Building the Kantorovich potential of three electrons on 10 sites of a honeycomb lattice

A finite lattice model has three electrons, at most one per site. Along two unit vectors at 60°, the sites are A (2,0), B (3,0), C (1,1), D (3,1), E (1,2), F (2,2), G (0,3), H (2,3), J (0,4), K (1,4):

   A B
  C   D
   E F
  G   H
   J K

The screened pair energy 200 exp(−r/5)/r is rounded to w = 164, 82, 67, 45, 37, 29, 27 at squared distances r² = 1, 3, 4, 7, 9, 12, 13. The mean occupations are ρ = A 0.3, B 0.2, C 0.6, D 0.2, E 0.4, F 0.7, G 0.2, H 0.2, J 0.1, K 0.1. A plan is a mixture of configurations (lists of occupied sites) with these means, and V is the least mean repulsion of any plan. No quantum state with these occupations has less.

The pair energies are
    B   C   D   E   F   G   H   J   K
A 164 164  82  82  67  45  37  29  27
B      82 164  67  82  37  45  27  29
C          67 164  82  82  45  45  37
D              82 164  45  82  37  45
E                 164 164  82  82  67
F                      82 164  67  82
G                          67 164  82
H                              82 164
J                                 164

Given any potential u on the sites, call a configuration's repulsion minus its sum of u its net energy. If c is the lowest of the 120 net energies, averaging gives V ≥ c + Σ u_i ρ_i. Start from the Fermi–Amaldi potential, 2/3 of Σ_{j≠i} w_ij ρ_j, rounded: u = A 166, B 158, C 157, D 186, E 221, F 165, G 160, H 166, J 129, K 130. The lowest is AEH, with c = 201 − 166 − 221 − 166 = −352, so V ≥ −352 + 507.8 = 155.8.

If every lowest configuration has at most k electrons in a set S, but ρ(S) > k, raising u on S by δ gains δ(ρ(S) − k), until a fuller configuration ties. Each step scans many sets for an S with a large gain. It lists the configurations that are lowest, then one that ties with them soonest and its present net energy.
1. S = CEF has ρ = 1.7 but gets 1 from AEH. CFJ has 2 there, at 194 − 157 − 165 − 129 = −257, so δ = 95. Now u = (166, 158, 252, 186, 316, 260, 160, 166, 129, 130), c = −447, V ≥ 222.3.
2. S = ABDFG has ρ = 1.6 but gets 1 from AEH, CFJ. AEF has 2 there, at 313 − 166 − 316 − 260 = −429, so δ = 18. Now u = (184, 176, 252, 204, 316, 278, 178, 166, 129, 130), c = −465, V ≥ 233.1.
3. S = DFH has ρ = 1.1 but gets 1 from AEF, AEH, CFJ. DEH has 2 there, at 246 − 204 − 316 − 166 = −440, so δ = 25. Now u = (184, 176, 252, 229, 316, 303, 178, 191, 129, 130), c = −490, V ≥ 235.6.
4. S = ABCDK has ρ = 1.4 but gets 1 from AEF, AEH, CFJ, DEH. BCF has 2 there, at 246 − 176 − 252 − 303 = −485, so δ = 5. Now u = (189, 181, 257, 234, 316, 303, 178, 191, 129, 135), c = −495, V ≥ 237.6.
5. S = G has ρ = 0.2 but gets none from AEF, AEH, BCF, CFJ, DEH. CFG has 1 there, at 246 − 257 − 303 − 178 = −492, so δ = 3. Now u = (189, 181, 257, 234, 316, 303, 181, 191, 129, 135), c = −495, V ≥ 238.2.
6. S = ACDK has ρ = 1.2 but gets 1 from AEF, AEH, BCF, CFG, CFJ, DEH. CDE has 2 there, at 313 − 257 − 234 − 316 = −494, so δ = 1. Now u = (190, 181, 258, 235, 316, 303, 181, 191, 129, 136), c = −496, V ≥ 238.4.
7. S = ABDGJK has ρ = 1.1 but gets 1 from AEF, AEH, BCF, CDE, CFG, CFJ, CFK, DEH. ADE has 2 there, at 246 − 190 − 235 − 316 = −495, so δ = 1. Now u = (191, 182, 258, 236, 316, 303, 182, 191, 130, 137), c = −497, V ≥ 238.5.

The lowest configurations can now be mixed into ρ, and such a plan attains the bound:
probability | configuration | repulsion | sum of u
0.2 | BCF | 82 + 82 + 82 = 246 | 743
0.2 | CFG | 82 + 82 + 82 = 246 | 743
0.1 | ADE | 82 + 82 + 82 = 246 | 743
0.1 | AEF | 82 + 67 + 164 = 313 | 810
0.1 | AEH | 82 + 37 + 82 = 201 | 698
0.1 | CFJ | 82 + 45 + 67 = 194 | 691
0.1 | CFK | 82 + 37 + 82 = 201 | 698
0.1 | DEH | 82 + 82 + 82 = 246 | 743
Hence V = 0.2·246 + 0.2·246 + 0.1·246 + 0.1·313 + 0.1·201 + 0.1·194 + 0.1·201 + 0.1·246 = 238.5, which is 142.76 below the mean field, Σ_{i<j} w_ij ρ_i ρ_j = 381.26. Relative to that 142.76, the gap was 58% initially, 3.8% after step 2, 0.63% after step 4 and 0.070% after step 6.